The equation of state of the t–J model on a chain with four-rings and five sites per cell

Spin-½ electrons move on an infinite one-dimensional lattice with sites A, B, C, D and E in each cell, and the operators c are projected so that no site is doubly occupied. Each cell's bonds, with the far end's cell offset in brackets, are of four types:
  α: A–B, A–E
  β: B–C, C–E
  γ: C–D
  δ: A–B(1), E–A(1)
Coordination numbers are 4 for A, 3 for B, C and E, and 1 for D.

  H = Σ_bonds [−t T_ij + J(S_i·S_j − (1/4) n_i n_j)],

with T_ij = Σ_σ (c†_iσ c_jσ + h.c.), n_i = n_i↑ + n_i↓ and S_i the spin at i. Here t = 1 and J = 0.2. Let e(n) be the ground-state energy per site at n electrons per site. What do bounds on it prove about the chemical potential, the charge gap at n = 1/5 and phase separation?

Bounds are rounded outwards (lower ones down, upper ones up), and the lines' intercepts down. Percentages come from the printed numbers.

Lower bounds come from Anderson's argument. In a symmetry-averaged state equivalent terms have equal means, so one cell of H − μ Σ n_i has the same mean as any cluster operator h with the same total coefficient for each type of term. That mean is at least the lowest level of h over all particle numbers. The equivalent sites are B ~ E. The coefficients are optimized on the sites A0 C0 D0 E0 A1, and then on A0 B0 C0 D0 E0 A1 B1 C1 D1 E1, there with T_ij and S_i·S_j allowed on further pairs, in 4 s a point. Sites are named by position, so B1 is site B of cell 1. Upper bounds are from matrix-product states of bond dimension up to 56. The gap between the two is given relative to the energy that the upper bound gains over uncorrelated sites, filled at random.

At n = 1/5, with sites numbered from 1 as listed, the coefficients on five sites, at μ = −2.28, round to
  h = −2 T_14 − 2 T_24 − T_23 − 2 T_45 + 0.4 S_1·S_4 + 0.4 S_2·S_4 + 0.2 S_2·S_3 + 0.4 S_4·S_5 − 0.1 n_1 n_4 − 0.1 n_2 n_4 − 0.05 n_2 n_3 − 0.1 n_4 n_5 + 1.14 n_1 + 1.14 n_5 + 4.56 n_4 + 2.28 n_2 + 2.28 n_3.
With 0, 1, 2, … electrons the lowest levels are about 0.00, −0.859, −0.20, 1.37, 4.24, 10.44. The proved minimum gives e ≥ [−0.8594 − 2.28]/5 ≥ −0.628.

The table's other lower bounds, including all those on 10 sites, come from separate certificates that are not shown. Unless stated otherwise, what follows uses the better lower bound in each row. Each certificate holds at every density, as a line of slope μ below e(n).
n | lower bound, 5 sites | lower bound, 10 sites | upper bound | uncorrelated sites | gap | the better bound's line
1/10 | −0.320 | −0.320 | −0.297 | −0.001 | 7.8% | −0.001 − 3.196n
1/5 | −0.628 | −0.565 | −0.515 | −0.003 | 9.8% | −0.19 − 1.876n
3/10 | −0.779 | −0.700 | −0.656 | −0.006 | 6.8% | −0.309 − 1.305n
2/5 | −0.913 | −0.787 | −0.743 | −0.011 | 6.0% | −0.548 − 0.598n
1/2 | −0.935 | −0.823 | −0.760 | −0.018 | 8.5% | −0.791 − 0.065n
3/5 | −0.938 | −0.800 | −0.743 | −0.025 | 7.9% | −1.078 + 0.462n
4/5 | −0.728 | −0.597 | −0.556 | −0.045 | 8.0% | −1.923 + 1.657n
Exactly, e(0) = 0.

Since e is convex, its slopes on either side of n lie between those of any chords to a lower and a higher density. The best chords give:
  n = 1/10: μ ≥ (−0.320 − 0)/0.1 ≥ −3.20 and μ ≤ (−0.515 + 0.320)/0.1 ≤ −1.95
  n = 1/5: μ ≥ (−0.565 + 0.297)/0.1 ≥ −2.68 and μ ≤ (−0.656 + 0.565)/0.1 ≤ −0.91
  n = 3/10: μ ≥ (−0.700 + 0.515)/0.1 ≥ −1.85 and μ ≤ (−0.743 + 0.700)/0.1 ≤ −0.43
  n = 2/5: μ ≥ (−0.787 + 0.656)/0.1 ≥ −1.31 and μ ≤ (−0.743 + 0.787)/0.2 ≤ 0.22
  n = 1/2: μ ≥ (−0.823 + 0.743)/0.1 ≥ −0.80 and μ ≤ (−0.743 + 0.823)/0.1 ≤ 0.80
  n = 3/5: μ ≥ (−0.800 + 0.743)/0.2 ≥ −0.29 and μ ≤ (−0.556 + 0.800)/0.2 ≤ 1.22
  n = 4/5: μ ≥ (−0.597 + 0.743)/0.2 ≥ 0.73
The charge gap at n = 1/5, the jump of the slope, is at most −0.91 + 2.68 = 1.77. Chords cannot show that it is positive.

If two densities coexist, e is linear between them. That rules out these pairs, and any that enclose them:
  0 and 1/5: mixed with weights 1/2 and 1/2, they have energy at least −0.283, but e(1/10) ≤ −0.297;
  1/10 and 3/10: mixed with weights 1/2 and 1/2, they have energy at least −0.510, but e(1/5) ≤ −0.515;
  1/5 and 1/2: mixed with weights 1/3 and 2/3, they have energy at least −0.737, but e(2/5) ≤ −0.743;
  3/10 and 3/5: mixed with weights 2/3 and 1/3, they have energy at least −0.734, but e(2/5) ≤ −0.743;
  2/5 and 4/5: mixed with weights 1/2 and 1/2, they have energy at least −0.692, but e(3/5) ≤ −0.743.

At a given μ the density minimizes e − μn. A line a + sn and a trial value Φ of e − μn then require a + (s − μ)n ≤ Φ.
  At μ = −2 the state with n = 1/5 reaches −0.115, so n ≥ (−0.115 + 0.001)/(−3.196 + 2) ≥ 0.09 and n ≤ (−0.115 + 0.309)/(−1.305 + 2) ≤ 0.28.
  At μ = −1.5 the state with n = 1/5 reaches −0.215, so n ≥ (−0.215 + 0.001)/(−3.196 + 1.5) ≥ 0.12 and n ≤ (−0.215 + 0.548)/(−0.598 + 1.5) ≤ 0.37.
  At μ = −0.5 the state with n = 2/5 reaches −0.543, so n ≥ (−0.543 + 0.309)/(−1.305 + 0.5) ≥ 0.29 and n ≤ (−0.543 + 1.078)/(0.462 + 0.5) ≤ 0.56.
  At μ = 0.5 the state with n = 3/5 reaches −1.043, so n ≥ (−1.043 + 0.548)/(−0.598 − 0.5) ≥ 0.45 and n ≤ (−1.043 + 1.923)/(1.657 − 0.5) ≤ 0.77.